A particle in a convex heptagon

The vertices are A(0, 0), B(3, 0), C(6, 1), D(5, 2), E(3, 3), F(2, 3) and G(0, 2). Bound the lowest eigenvalue λ of the continuum −∇² with hard walls.

Bounds are rounded outwards (lower ones down, upper ones up), and mean energies are rounded up. Gaps and errors come from the printed bounds.

Each side has a linear function d that vanishes on it, and a point's distance from it is d/|∇d|.

side | function | length | value at (2, 3/2) | length/distance
AB | d₁ = y | 3 | 3/2 | 2
BC | d₂ = 3y + 3 − x | √10 | 11/2 | 20/11
CD | d₃ = 7 − x − y | √2 | 7/2 | 4/7
DE | d₄ = 9 − x − 2y | √5 | 4 | 5/4
EF | d₅ = 3 − y | 1 | 3/2 | 2/3
FG | d₆ = x + 4 − 2y | √5 | 3 | 5/3
GA | d₇ = x | 2 | 2 | 1

The area is S = 13, the perimeter P = 15.0486, and the last column adds up to Q = 8.9729. As d₁ + d₅ = 3, the inradius is R ≤ 3/(1 + 1) ≤ 1.500. With j = 2.4048255… the first zero of J₀, the classical inequalities for convex regions give:

name | inequality | bound
Hersch | λ ≥ (π/2R)² | 1.096
Makai | λ ≥ (πP/4S)² | 0.8265
Faber–Krahn | λ ≥ πj²/S | 1.397
Pólya–Szegő | λ ≤ j²Q/2S | 1.996
Pólya | λ ≤ (πP/2S)² | 3.307

Next, |∇ψ|² = (5/12)(∂xψ − ∂yψ)² + (1/20)(∂xψ + 3∂yψ)² + (2/15)(2∂xψ + ∂yψ)². The longest chords in these directions are (5/2)×(1, −1) (between F and (9/2, 1/2)), 1×(1, 3) (between F and (1, 0)) and (9/4)×(2, 1) (between A and (9/2, 9/4)). On a chord t×v, the squared derivative along v costs at least π²/t², so λ ≥ π²(1/15 + 1/20 + 32/1215) ≥ 1.411.

Barta's bound is the infimum of −∇²φ/φ for a positive φ. With φ = d₁^0.9 d₂^0.1 d₃^0.4 d₄^0.6 d₅^0.4 d₆^0.1 d₇^0.9 that ratio is

0.09/d₁² + 0.9/d₂² + 0.48/d₃² + 1.2/d₄² + 0.24/d₅² + 0.45/d₆² + 0.09/d₇² − 0.54/(d₁d₂) + 0.72/(d₁d₃) + 2.16/(d₁d₄) + 0.72/(d₁d₅) + 0.36/(d₁d₆) + 0.16/(d₂d₃) + 0.6/(d₂d₄) + 0.24/(d₂d₅) + 0.14/(d₂d₆) + 0.18/(d₂d₇) − 1.44/(d₃d₄) − 0.32/(d₃d₅) − 0.08/(d₃d₆) + 0.72/(d₃d₇) − 0.96/(d₄d₅) − 0.36/(d₄d₆) + 1.08/(d₄d₇) − 0.16/(d₅d₆) − 0.18/(d₆d₇).

Exact Bernstein coefficients on 18 triangles show it to be at least 1.07. At (2.2, 1.8), where d = (1.8, 6.2, 3, 3.2, 1.2, 2.6, 2.2), it is 1.074. This bound is below Faber–Krahn's.

Crouzeix–Raviart elements prove λ₂ ≥ 3.21, so Temple's bound is mean − variance/(3.21 − mean). The trial states are d₁d₂d₃d₄d₅d₆d₇ times a polynomial. The mean energy and variance below belong to the polynomial that is best for Temple, and Rayleigh's upper bound has its own.

degree | terms | mean | variance | Temple | Rayleigh | gap/Rayleigh | time
0 | 1 | 2.240 | 4.46 | no bound | 2.240 | – | 6 ms
1 | 3 | 2.150 | 3.35 | no bound | 2.062 | – | 7 ms
2 | 6 | 2.0002 | 2.319 | 0.083 | 1.866 | 96% | 9 ms
4 | 15 | 2.114 | 1.668 | 0.592 | 1.783 | 67% | 10 ms
6 | 28 | 2.213 | 1.2974 | 0.911 | 1.756 | 48% | 20 ms
8 | 45 | 2.223 | 1.137 | 1.071 | 1.7460 | 39% | 40 ms

Lehmann–Goerisch with 1046 quintic finite-element functions gives 1.739550 ≤ λ ≤ 1.739552. Measured from the latter, Temple's error at degree 8 is about 100 times Rayleigh's. At D, with 161.6°, ψ grows as r^1.11, but these polynomials as r².